Relaxation rate of a birth–death process with stimulated and spontaneous emission

A count n = 0, 1, 2, … rises by one at rate b(n) = n²/(n² + 25) + (n + 1) (cooperative self-activation + stimulated and spontaneous emission) and falls by one at rate d(n) = 0.02n(n − 1)(n − 2) + n²/(n² + 1) (three-body loss + sigmoidal predation). Bound the generator's gap Δ, with no cut-off on n.

Bounds are rounded outwards (lower ones down, upper ones up), and the constant B in Hardy's inequality is rounded up. Percentages come from the printed bounds.

For any observable f, the differences f(n+1) − f(n) decay under a tridiagonal matrix whose row n is −d(n), a(n) = b(n) + d(n+1), −b(n+1). Constants drop out, so its lowest level is Δ. A positive trial vector with successive ratios v(n) gives Chen's Barta-type bound Δ ≥ inf κ(n), κ = a(n) − d(n)/v(n−1) − b(n+1)v(n).
With v = 1, κ runs −7/13, −0.799, −0.907, −0.724, −0.369, 0.121, …. Its least value is at n = 2, and gives no bound.

From π(n+1)/π(n) = b(n)/d(n+1), the equilibrium π runs 0.00053, 0.0011, 0.0027, 0.0083, 0.025, 0.062, 0.119, 0.174, 0.196, 0.172, 0.120, 0.068, 0.032, 0.013, 0.0042, …, with median 8. Hardy's inequality gives Δ ≥ 1/(4B), where B is the largest product of a tail's probability and the resistance Σ1/(πb) between it and the median. From the unrounded π, the largest on each side are 0.0005265 × 2524 for n ≤ 0 and 0.2391 × 1.064 for n ≥ 10. So Δ ≥ 1/(4 × 1.33) ≥ 0.187.

To force κ ≥ x, take p(n) = b(n+1)v(n) from the pivots p(n) = a(n) − x − b(n)d(n)/p(n−1). Long values of b, d and a are shown to five digits, but used unrounded:
n | b | d | a | p at x = 0.6, rounded down | at 0.61, up
0 | 1 | 0 | 1.5 | 0.9 | 0.89
1 | 53/26 | 0.5 | 369/130 | 1.105 | 1.084
2 | 91/29 | 0.8 | 4.1579 | 1.286 | 1.233
3 | 145/34 | 1.02 | 4833/850 | 1.703 | 1.548
4 | 221/41 | 604/425 | 7.5518 | 2.453 | 1.994
5 | 6.5 | 281/130 | 3653/370 | 3.545 | 2.217
6 | 463/61 | 624/185 | 12.770 | 4.948 | 0.6124
7 | 641/74 | 5.18 | 16.367 | 6.698 | −57.51
8 | 865/89 | 2504/325 | 20.787 | 9.007 | –
9 | 1141/106 | 11.068 | 26.154 | 12.32 | –
10 | 11.8 | 7772/505 | 32.592 | – | –
As p(9) ≥ b(10), continue with v = 1. Then κ(10 + j) − 0.6 is at least a ratio of polynomials with no negative coefficient, so Δ ≥ 0.6. The pivot −57.51 shows that a finite block has a level at or below 0.61, so Δ ≤ 0.61.

The same two tests, with x optimized:
pivots kept | tail v | Δ ≥ | Δ ≤ | width over the best upper bound | seconds
2 | 1 | none | 0.958 | – | 0.6
4 | 1 | none | 0.664 | – | 0.7
6 | 1 | none | 0.617 | – | 0.7
9 | 1 | 0.5954 | 0.6048 | 1.6% | 0.7
11 | 1 | 0.60217 | 0.60309 | 0.15% | 0.7
13 | 1 | 0.602614 | 0.602700 | 0.014% | 0.7
15 | 1 | 0.602643 | 0.602649 | <0.001% | 0.7

So 0.602643 ≤ Δ ≤ 0.602649, a width of under 0.001% of the upper bound. Hardy reaches 31% of that bound. The test function n has ⟨b⟩/Var n ≈ 9.778/4.315, about 3.76 times that bound (uncertified).